Error bounds on the electric field gradient at N11 in xanthine

Xanthine, C₅H₄N₄O₂, has the SMILES O=c1[nH]c(=O)c2[nH]cnc2[nH]1, whose order numbers its heavy atoms. It is held planar, with these (y, z) in Å: O1 (1.08, −3.17), C2 (0.62, −2.05), N3 (−0.76, −1.80), C4 (−1.46, −0.57), O5 (−2.68, −0.51), C6 (−0.53, 0.52), N7 (−0.71, 1.89), C8 (0.53, 2.45), N9 (1.51, 1.55), C10 (0.84, 0.36), N11 (1.40, −0.90). Hydrogens lie on the outer bisectors, with N–H = 1.01 Å and C–H = 1.09 Å. Ĥ is the Coulomb Hamiltonian of 8 of its 14 valence π electrons (70 electrons in all are frozen) in 8 orbitals: π₄² π₅² π₆² π₇² of Hartree–Fock (RHF) in 6-31G, and the 4 virtual π combinations closest to the STO-3G space. Its rounded integrals define a finite-basis problem, not the continuum one. Energies are in mEh, with totals counted from E(RHF) = −558.976 Eh. The Fock levels are π₄ −508 (24% on N11), π₅ −436 (49% on N3), π₆ −426 (40% on N9), π₇ −343 (33% on C6), π₈ 142 (24% on C4), π₉ 224 (49% on C2), π₁₀ 246 (33% on C8) and π₁₁ 373 (22% each on C4 and C6). Percentages are uncertified weights of orbitals on atoms and, below, of vectors in excitations i → a of the RHF determinant (only the largest are listed).

ψ is the lowest of 1764 ¹A′ states (in Cs), and A is the electric field gradient at N11, Σq(3x² − r²)/r⁵ over all other charges q, about that nucleus (in a.u.). Operators are projected on these states. Enclose ⟨A⟩ in ψ from the means E, a and standard deviations σ, Δ of Ĥ, A in trial states φ: configuration interaction truncated by excitation rank. A sharp floor under the second level may be used. Bounds are rounded outwards. Widths are taken from the printed bounds; other table entries, intermediate steps and diagnostics use unrounded values.

As an exception, ratios quoted in the text come from the printed numbers. Bounds on sin θ and the margin after ± are rounded up, and the worst-case cos θ down.

The one-electron matrix of A has the rounded eigenvalues −1.676, 0.003, 0.004, 0.006, 0.008 (×2), 0.011, 0.022, and the nuclei and frozen electrons add 1.042. Filling the unrounded ones from either end with 4 pairs gives A₋ = −2.29 ≤ A ≤ A₊ = 1.14. Shell by shell, RHF gives 1.0417 (nuclei and frozen electrons) − 2×0.4779 (π₄) − 2×0.0351 (π₅) − 2×0.1969 (π₆) − 2×0.3466 (π₇) ≈ −1.071. The determinant's Δ² = 2×0.353² (π₄ → π₁₁) + 2×0.298² (π₇ → π₁₁) + 2×0.259² (π₄ → π₈) + 2×0.251² (π₄ → π₉) + 2×0.226² (π₆ → π₁₁) + 2×0.220² (π₇ → π₉) + … ≈ 1.14², and its σ² = 216² is 10% π₆² → π₁₀², 5.8% π₇² → π₈² and 4.6% π₇² → π₁₁². The second ¹A′ level (78% π₇ → π₈), rounded down, is β = 238. A verified Cholesky factorization of Ĥ − β plus a rank-one term proves that only ψ lies below it (this step needs the whole matrix, and is not timed below).

Write ψ = φ cos θ + χ sin θ, with χ ⊥ φ. Any admixture of levels above β adds to the spread of φ's energy, so (Temple, Eckart) tan θ ≤ σ/(β − E), which for CISD is 61.94/(238 + 49.1): at worst, sin θ = 0.2109 and cos θ = 0.9775. If B ⪰ 0 has mean b in φ, Cauchy–Schwarz gives ⟨B⟩ ≥ ⟨ψ|B|φ⟩²/b ≥ (b cos θ − Δ sin θ)²/b for a positive bracket (Weinhold). Here a = −1.067 and Δ = 1.074. For B = A + 2.29 the bracket is 1.223×0.9775 − 1.074×0.2109 = 0.969, so ⟨A⟩ ≥ −2.29 + 0.969²/1.223 ≈ −1.53. For B = 1.14 − A the bracket is 2.207×0.9775 − 1.074×0.2109 = 1.931, so ⟨A⟩ ≤ 1.14 − 1.931²/2.207 ≈ −0.54. Without Δ, the bound a ± (A₊ − A₋) sin θ = −1.067 ± 0.724 is 1.5 times as wide.

The same steps for each trial state, with the milliseconds taken to find it, give:
φ | dimension | ms | E | σ | a | Δ | sin θ ≤ | lower | upper
RHF | 1 | <0.1 | 0.0 | 216 | −1.071 | 1.14 | 0.672 | −2.28 | 0.80
CISD | 153 | 1 | −49.1 | 61.9 | −1.067 | 1.07 | 0.211 | −1.53 | −0.54
CISDT | 569 | 13 | −49.7 | 56.0 | −1.064 | 1.07 | 0.192 | −1.48 | −0.60
CISDTQ | 1195 | 120 | −51.5 | 9.73 | −1.064 | 1.07 | 0.0336 | −1.14 | −0.99
CISDTQ5 | 1611 | 300 | −51.5 | 7.56 | −1.064 | 1.07 | 0.0261 | −1.12 | −1.00
CISDTQ56 | 1747 | 390 | −51.5 | 0.734 | −1.064 | 1.07 | 0.00254 | −1.070 | −1.058

The RHF value, −1.0714, is first excluded by CISDTQ56, and that proves that correlation in this space raises ⟨A⟩ by 0.001 to 0.014 a.u. ⟨A⟩ is negative, as CISD is the first to prove. The width at CISDTQ56 is 159% of 0.00757, the distance from RHF's −1.07136 to the uncertified true −1.06379.

Diagonalization (uncertified) gives E₀ = −51.54 and ⟨A⟩ = −1.0638, and locates the slack. For some of the trial states, the table compares the bound on sin θ that an exact E₀ would allow with the true value, and then shows what the error χ is made of and how much it changes ⟨A⟩:
φ | E − E₀ | Eckart's √((E − E₀)/(β − E₀)) | true sin θ | χ | cosine of χ and (A − a)φ | linear term, sin 2θ ⟨χ, Aφ⟩ | ⟨A⟩ − a
CISD | 2.4 | 0.092 | 0.042 | 63% quadruples | 0.031 | 0.0028 | 0.0034
CISDT | 1.9 | 0.081 | 0.035 | 91% quadruples | 0.0027 | 0.00020 | 0.00066
CISDTQ | 0.040 | 0.012 | 0.0042 | 50% 6-fold excitations | 0.013 | 0.00012 | 0.00013
CISDTQ5 | 0.022 | 0.0088 | 0.0030 | 97% 6-fold excitations | 0.0012 | 7.8×10⁻⁶ | 1.3×10⁻⁵
CISDTQ56 | 0.00017 | 0.00076 | 0.00023 | 55% 7-fold excitations | 0.0014 | 7.0×10⁻⁷ | 7.4×10⁻⁷

At CISDT, the bound on sin θ is 5.5 times the truth: it allows for an error only 290 above E₀, while the root-mean-square excitation is 1600. For CISDT, (A − a)φ is 94% singles and χ mainly quadruples, and taking the two as parallel overstates the linear term 370-fold.

With CISDTQ56's sin θ ≤ 0.00254, the same quantity at some other places is bounded too:
place | range | RHF | a | Δ | lower | upper
O1 | [−2.46, 4.04] | 0.477 | 0.524 | 2.03 | 0.513 | 0.535
N3 | [−2.21, 1.29] | −0.988 | −0.971 | 1.08 | −0.977 | −0.965
O5 | [−2.4, 3.29] | 0.674 | 0.661 | 1.81 | 0.651 | 0.670
N7 | [−2.38, 1.2] | −0.705 | −0.719 | 1.16 | −0.726 | −0.713
N9 | [−2.47, 2.17] | 0.289 | 0.313 | 1.42 | 0.305 | 0.320

This proves the order N11 < N3 < N7 < N9 < O1 < O5.